Lowest level of a polyomino of 19 squares with free and repulsive walls

· · A B C ·
· D E F G ·
· H I J K L
· M N O · ·
P Q R S · ·

In the union of these 19 unit squares, a particle has the energy ∫|∇ψ|² + ∮αψ², so that ∂ψ/∂n + αψ = 0 on the boundary. Here α = 3 along the bottom of KL; and α = 0 (free, or Neumann) on every other wall. Bound the lowest eigenvalue λ, in the continuum. Where is the coarse lower bound's slack?

Bounds are rounded outwards (lower ones down, upper ones up). Gaps come from the printed bounds.

A constant ψ gives λ ≤ (3×2)/19 = 6/19. Along a straight run of squares, the energy per unit probability is at least the lowest level of an interval with the same length and end coefficients.

direction | runs | length | α at the ends | level ≥
along x | ABC, MNO | 3 | 0, 0 | 0
along x | DEFG, PQRS | 4 | 0, 0 | 0
along x | HIJKL | 5 | 0, 0 | 0
along y | AEINR, BFJOS | 5 | 0, 0 | 0
along y | CGK | 3 | 0, 3 | 0.2224
along y | DHMQ | 4 | 0, 0 | 0
along y | L | 1 | 0, 3 | 1.4219
along y | P | 1 | 0, 0 | 0

No square's two runs are cheaper than A's, so slicing gives only λ ≥ 0.

From above, try a piecewise bilinear ψ with these corner values:

 ·  · 16 15 14 14  ·
 · 17 16 15 13 12  ·
 · 17 17 14 11  7  3
 · 18 17 15  8  1  2
20 19 18 16 15  ·  ·
20 20 18 17 17  ·  ·

Summed over A to S, ∫|∇ψ|² = (6 + 16 + 16 + 4 + 28 + 52 + 120 + 4 + 40 + 172 + 312 + 112 + 12 + 30 + 228 + 4 + 16 + 16 + 16)/6 = 602/3 and ∫ψ² = (8652 + 7318 + 6328 + 10102 + 8662 + 6346 + 4218 + 10714 + 8950 + 5266 + 1794 + 430 + 11670 + 9816 + 6666 + 14044 + 12664 + 10720 + 9514)/36 = 76937/18. The integral of ψ² is 80/3 where α = 3. So λ ≤ 5052/76937 ≤ 0.06567.

Hersch's method gives each shared edge its own number p, and adds p∫ψ² over that edge to the energy on one side and −p∫ψ² on the other, which changes nothing in total. Each square then separates into intervals with these Robin coefficients at their ends (α at walls), and λ is at least the lowest square's level. The table gives each interval's two coefficients and its ground state, with rounded constants and coordinates measured within the square, and adds up the exact levels, each rounded down.

square | x ends: ground state | y ends: ground state | level ≥
A | (0, 0.076): cos(0.272x) | (−0.028, 0): cosh(0.168(1−y)) | 0.0741 − 0.0283 = 0.0458
B | (−0.076, 0.071): cosh(0.102(1−x) + 0.86) | (0.057, 0): cos(0.237(1−y)) | −0.0105 + 0.0559 = 0.0454
C | (−0.071, 0): cosh(0.270(1−x)) | (0.124, 0): cos(0.345(1−y)) | −0.0728 + 0.1190 = 0.0462
D | (0, 0.08): cos(0.279x) | (−0.032, 0): cosh(0.180(1−y)) | 0.0779 − 0.0324 = 0.0455
E | (−0.08, 0.149): cos(0.236x + 0.33) | (−0.037, 0.028): cosh(0.100(1−y) + 0.29) | 0.0557 − 0.0101 = 0.0456
F | (−0.149, 0.19): sin(0.112(1−x) + 0.53) | (0.096, −0.057): cos(0.182y − 0.49) | 0.0125 + 0.0330 = 0.0455
G | (−0.19, 0): cosh(0.450(1−x)) | (0.457, −0.124): cos(0.498y − 0.74) | −0.2027 + 0.2483 = 0.0456
H | (0, 0.063): cos(0.248x) | (−0.046, 0.032): cosh(0.125(1−y) + 0.26) | 0.0616 − 0.0156 = 0.0460
I | (−0.063, 0.147): cos(0.270x + 0.23) | (−0.061, 0.037): cosh(0.163(1−y) + 0.23) | 0.0726 − 0.0265 = 0.0461
J | (−0.147, 0.8): cos(0.661x + 0.22) | (−0.275, −0.096): cosh(0.626(1−y) − 0.15) | 0.4373 − 0.3919 = 0.0454
K | (−0.8, 0.968): sinh(0.759(1−x) + 1.1) | (3, −0.457): sin(0.789y + 0.26) | −0.5754 + 0.6217 = 0.0463
L | (−0.968, 0): cosh(1.17(1−x)) | (3, 0): cos(1.19(1−y)) | −1.3760 + 1.4219 = 0.0459
M | (0, 0.053): cos(0.228x) | (−0.05, 0.046): cosh(0.0794(1−y) + 0.66) | 0.0520 − 0.0064 = 0.0456
N | (−0.053, 0.107): cos(0.218x + 0.24) | (−0.059, 0.061): sinh(0.0400(1−y) + 0.78) | 0.0474 − 0.0016 = 0.0458
O | (−0.107, 0): cosh(0.333(1−x)) | (−0.085, 0.275): cos(0.396y + 0.21) | −0.1110 + 0.1566 = 0.0456
P | (0, 0.047): cos(0.215x) | (0, 0): 1 | 0.0462
Q | (−0.047, 0.046): cosh(0.0562(1−x) + 1.2) | (0, 0.05): cos(0.222y) | −0.0032 + 0.0491 = 0.0459
R | (−0.046, 0.036): cosh(0.108(1−x) + 0.35) | (0, 0.059): cos(0.241y) | −0.0117 + 0.0578 = 0.0461
S | (−0.036, 0): cosh(0.191(1−x)) | (0, 0.085): cos(0.287y) | −0.0365 + 0.0826 = 0.0461

Hence λ ≥ 0.0454, set by B and J. Subdividing tightens this. Each row below uses the optimal p on its grid for the lower bound, and Rayleigh–Ritz with piecewise biquadratic functions for the upper one. Graded parts grow as 1:3:5:… from both ends.

parts per side | numbers p | functions | lower | upper | gap/upper | time
1 | 27 | 99 | 0.0459 | 0.0570 | 19% | 7 ms
2 equal | 130 | 349 | 0.0506 | 0.0555 | 8.8% | 20 ms
4 graded | 564 | 1305 | 0.0533 | 0.0547 | 2.6% | 40 ms
8 graded | 2344 | 5041 | 0.05418 | 0.05456 | 0.70% | 0.1 s
16 graded | 9552 | 19809 | 0.054433 | 0.054529 | 0.18% | 0.8 s

With undivided squares, the best p makes all 19 levels equal, and their Lagrange multipliers act as probabilities. On the best trial state the 19 inequalities have a total slack of 0.054529 − 0.0459 ≈ 0.0086. The shares, uncertified, are:

square | multiplier | trial probability | slack
P | 8.5% | 8.8% | 0.1%
Q | 7.9% | 8.1% | 0.1%
M | 7.3% | 7.4% | 0.2%
R | 7.2% | 7.2% | 0.4%
H | 6.7% | 6.8% | 0.1%
S | 6.8% | 6.5% | 0.5%
N | 6.6% | 6.5% | 0.7%
D | 6.3% | 6.4% | <0.1%
I | 5.8% | 5.8% | 0.7%
E | 5.4% | 5.5% | 0.6%
A | 5.1% | 5.4% | 0.3%
O | 5.6% | 5.1% | 21.4%
B | 4.5% | 4.6% | 0.4%
F | 4.1% | 4.1% | 2.0%
C | 4.0% | 3.9% | 0.3%
J | 3.9% | 3.7% | 15.9%
G | 3.0% | 2.8% | 7.4%
K | 1.1% | 1.1% | 47.5%
L | 0.2% | 0.3% | 1.4%